Chiral 3-state clock chain, with J₁, J₂, J₃ and D₃

An infinite chain has angles φ that are multiples of 120°. The energy is the sum over i of w = J₁·2cos(φᵢ − φᵢ₋₁) + J₂·2cos(φᵢ − φᵢ₋₂) + J₃·2cos(φᵢ − φᵢ₋₃) + D₃·2cos(φᵢ − φᵢ₋₃ − 120°). Bound the least energy per site, E₀, over all sequences, for (J₁, J₂, J₃, D₃) = (−2, 1, 1, 1), (2, 1, 1, 2) and (−2, 2, 2, −1).

Only the turns φᵢ − φᵢ₋₁ matter. Write each as a digit, in units of 120°. A sequence is a walk v → v′ on 9 states, the last two symbols, and w(x) is the cost of appending x. For any function u, u(v′) − u(v) telescopes, so E₀ ≥ min [w + u(v′) − u(v)] over all steps. Any cycle's mean cost is an upper bound, and the best u reaches the minimum mean cycle.

For (−2, 1, 1, 1), no step is cheaper than appending 0 to 02, so E₀ ≥ −4 − 1 − 1 − 1 = −7. Let fₖ(v) = min [w + fₖ₋₁(v′)], with f₀ = 0, be the least cost of k steps from v.

v | w(0) | w(1) | w(2) | f₁ | f₂ | f₃ | f₄
00 | −1 | 2 | −1 | −1 | −8 | −12 | −13
01 | −4 | −1 | 5 | −4 | −8 | −9 | −13
02 | −7 | 5 | 2 | −7 | −11 | −12 | −19
10 | −1 | −1 | 2 | −1 | −5 | −9 | −13
11 | −7 | 2 | 5 | −7 | −8 | −12 | −16
12 | −4 | 5 | −1 | −4 | −8 | −9 | −16
20 | −4 | 2 | 2 | −4 | −5 | −12 | −16
21 | −4 | 2 | 2 | −4 | −5 | −9 | −13
22 | −4 | 2 | 2 | −4 | −8 | −9 | −16

Cutting the walk into free pieces of k steps gives E₀ ≥ min fₖ/k = −7, −11/2, −4, −19/4. Karp's algorithm finds the cycle (002), which gives E₀ ≤ −4, leaving gaps of 38%, 19%, 0, 9.4%. Gaps are relative to the full range of the energy per site, from the minimum to the maximum mean cycle, 8. Take u = min [fₖ + 4k] over k = 0 to 4. Then no excess Δ = w + u(v′) − u(v) + 4 is negative:

v | u | Δ(0) | Δ(1) | Δ(2)
00 | 0 | 3 | 6 | 0
01 | 0 | 0 | 0 | 9
02 | −3 | 0 | 12 | 9
10 | 0 | 3 | 3 | 3
11 | −3 | 0 | 6 | 12
12 | 0 | 0 | 9 | 3
20 | 0 | 0 | 6 | 3
21 | 0 | 0 | 3 | 6
22 | 0 | 0 | 6 | 6

Δ vanishes along 02 → 20 → 00 → 02, which repeats (002), so E₀ = J₁ − J₃ − D₃ = −4. No other cycle ties. A cheapest fault, …(002) 02 (002)…, pays 3 on 20 → 02. Now vary J₂ alone. As E₀ is concave, certificates at the crossings and limits (not shown) prove the whole table.

a ground state | E₀ | range
(0) | 2J₂ − 3 | J₂ ≤ −1/2
(002) | −4 | −1/2 ≤ J₂ ≤ 2
(011) | −2 − J₂ | J₂ ≥ 2

For (2, 1, 1, 2), no step is cheaper than appending 2 to 00, so E₀ ≥ −2 − 1 − 1 − 2 = −6.

v | w(0) | w(1) | w(2) | f₁ | f₂ | f₃ | f₄
00 | 6 | 0 | −6 | −6 | −6 | −9 | −15
01 | 6 | −6 | 0 | −6 | −9 | −12 | −18
02 | 0 | 0 | 0 | 0 | −3 | −9 | −12
10 | 9 | −6 | −3 | −6 | −12 | −15 | −18
11 | 0 | −3 | 3 | −3 | −6 | −12 | −15
12 | 3 | 3 | −6 | −6 | −9 | −12 | −18
20 | 3 | −3 | 0 | −3 | −9 | −12 | −15
21 | 3 | 0 | −3 | −3 | −9 | −12 | −15
22 | 6 | −3 | −3 | −3 | −6 | −12 | −15

So E₀ ≥ min fₖ/k = −6, −6, −5, −9/2. Karp's algorithm finds the cycle (011), which gives E₀ ≤ −4, leaving gaps of 20%, 20%, 10%, 5.0%. Gaps are relative to the full range, 10. Take u = min [fₖ + 4k] over k = 0 to 4. Then no excess Δ = w + u(v′) − u(v) + 4 is negative:

v | u | Δ(0) | Δ(1) | Δ(2)
00 | −2 | 10 | 4 | 0
01 | −2 | 8 | 0 | 4
02 | 0 | 3 | 3 | 4
10 | −4 | 15 | 0 | 5
11 | 0 | 0 | 1 | 5
12 | −2 | 8 | 8 | 0
20 | −1 | 6 | 0 | 5
21 | −1 | 4 | 5 | 0
22 | 0 | 9 | 0 | 1

Δ vanishes along 11 → 10 → 01 → 11, which repeats (011), so E₀ = −J₂ − J₃ − D₃ = −4. The only other such cycle, (122), shares no state with it, so there is no residual entropy. Now vary D₃ alone.

a ground state | E₀ | range
(022) | 2D₃ − 2 | D₃ ≤ −1/3
(1122) | (D₃ − 5)/2 | −1/3 ≤ D₃ ≤ 1/3
(011) | −2 − D₃ | D₃ ≥ 1/3

For (−2, 2, 2, −1), no step is cheaper than appending 0 to 01, so E₀ ≥ −4 − 2 − 2 − 2 = −10.

v | w(0) | w(1) | w(2) | f₁ | f₂ | f₃ | f₄
00 | 5 | −4 | −1 | −4 | −14 | −18 | −25
01 | −10 | −1 | 11 | −10 | −14 | −21 | −28
02 | −7 | 11 | −4 | −7 | −14 | −18 | −25
10 | −4 | −1 | 5 | −4 | −11 | −18 | −22
11 | −7 | 5 | 2 | −7 | −11 | −18 | −25
12 | −1 | 2 | −1 | −1 | −11 | −15 | −22
20 | −1 | 5 | −4 | −4 | −11 | −18 | −22
21 | −1 | −4 | 5 | −4 | −11 | −15 | −22
22 | −10 | 5 | 5 | −10 | −14 | −21 | −28

So E₀ ≥ min fₖ/k = −10, −7, −7, −7. Karp's algorithm finds the cycle (001), which gives E₀ ≤ −6, leaving gaps of 36%, 9.1%, 9.1%, 9.1%. Gaps are relative to the full range, 11. Take u = min [fₖ + 6k] over k = 0 to 4. Then no excess Δ = w + u(v′) − u(v) + 6 is negative:

v | u | Δ(0) | Δ(1) | Δ(2)
00 | −2 | 11 | 0 | 5
01 | −4 | 0 | 8 | 21
02 | −2 | 1 | 19 | 0
10 | 0 | 0 | 1 | 9
11 | −1 | 0 | 11 | 9
12 | 0 | 5 | 8 | 1
20 | 0 | 3 | 7 | 0
21 | 0 | 5 | 1 | 11
22 | −4 | 0 | 15 | 11

Δ vanishes along 01 → 10 → 00 → 01, which repeats (001), so E₀ = J₁ − J₃ + 2D₃ = −6. The only other such cycle, (022), shares no state with it, so there is no residual entropy. Now vary J₃ alone.

a ground state | E₀ | range
(0) | 1 + 2J₃ | J₃ ≤ −5/2
(0102) | (2J₃ − 11)/4 | −5/2 ≤ J₃ ≤ −3/2
(01022) | (J₃ − 16)/5 | −3/2 ≤ J₃ ≤ −2/3
(001) | −4 − J₃ | J₃ ≥ −2/3